Charge transfer with three strictly correlated electrons on 6 sites of a square lattice

A finite lattice model has three electrons, at most one per site. The sites are A (0,0), B (0,1), C (1,1), D (4,0), E (5,0), F (4,1):

  A       D E
  B C     F

The Coulomb pair energy 100/r is rounded to w = 100, 71, 33, 32, 25, 24, 20, 20 at squared distances r² = 1, 2, 9, 10, 16, 17, 25, 26. For 0 ≤ x ≤ 0.9 the mean occupations are ρ = A 0.35, B 0.35, C 0.8, D 0.9 − x, E x, F 0.6. A plan is a mixture of configurations (lists of occupied sites) with these means, and V(x) is the least mean repulsion of any plan.

The pair energies are
    B   C  D   E   F
A 100  71 25  20  24
B     100 24  20  25
C         32  24  33
D            100 100
E                 71

Lower bounds. For a potential u on the sites, let c be the least of repulsion minus summed u over the 20 configurations. Averaging over a plan gives V(x) ≥ c + Σ u_i ρ_i(x), a line of slope u_E − u_D. Each u below is optimal at the stated x, and a configuration that attains c is in brackets.
1. At x = 0, u = (0, 28, 44, 37, 0, 37) has c = 128 − 81 = 47 (ACD) and Σuρ = 100.5 − 37x, so V ≥ 147.5 − 37x.
2. At x = 0.9, u = (0, 29, 41, 12, 0, 13) has c = 115 − 41 = 74 (ACE) and Σuρ = 61.55 − 12x, so V ≥ 135.55 − 12x.
3. Lines 1 and 2 cross at x ≈ 0.48, where u = (0, 28, 40, 33, 0, 33) has c = 128 − 73 = 55 (ACD) and Σuρ = 91.3 − 33x, so V ≥ 146.3 − 33x.
4. Lines 2 and 3 cross at x ≈ 0.51, where u = (0, 28, 40, 13, 0, 13) has c = 128 − 53 = 75 (ACD) and Σuρ = 61.3 − 13x, so V ≥ 136.3 − 13x.

Upper bounds. At both ends, and wherever the highest line changes, a plan attains it:
x = 0: 0.3 CDF + 0.25 ACD + 0.2 BDF + 0.15 BCD + 0.1 ACF costs 0.3·165 + 0.25·128 + 0.2·149 + 0.15·156 + 0.1·128 = 147.5.
Lines 1 and 3, x = 1.2/4 = 0.3: 0.3 CEF + 0.25 ACD + 0.2 BDF + 0.15 BCD + 0.1 ACF costs 0.3·128 + 0.25·128 + 0.2·149 + 0.15·156 + 0.1·128 = 136.4.
Lines 3 and 4, x = 10/20 = 0.5: 0.3 CEF + 0.25 ACD + 0.2 BEF + 0.15 BCD + 0.1 ACF costs 0.3·128 + 0.25·128 + 0.2·116 + 0.15·156 + 0.1·128 = 129.8.
Lines 4 and 2, x = 0.75: 0.3 CEF + 0.25 ACE + 0.2 BEF + 0.15 BCD + 0.1 ACF costs 0.3·128 + 0.25·115 + 0.2·116 + 0.15·156 + 0.1·128 = 126.55.
x = 0.9: 0.3 CEF + 0.25 ACE + 0.2 BEF + 0.15 BCE + 0.1 ACF costs 0.3·128 + 0.25·115 + 0.2·116 + 0.15·144 + 0.1·128 = 124.75.
Mixing neighbouring plans attains it in between, so V is exact throughout. Its greatest sag below its end-to-end chord is 5.06, and relative to that the largest gap was 14% with 2 lines and 4.7% with 3.

At a kink two potentials are optimal, so their difference stops a combination of counts n from fluctuating:
x | slope | in every optimal plan
0.3 | −37 → −33 | n(ABE) = 1
0.5 | −33 → −13 | n(DF) = 1
0.75 | −13 → −12 | n(BC) − n(D) = 1
For any bias b between −33 and −13, V(x) − bx is least at x = 0.5.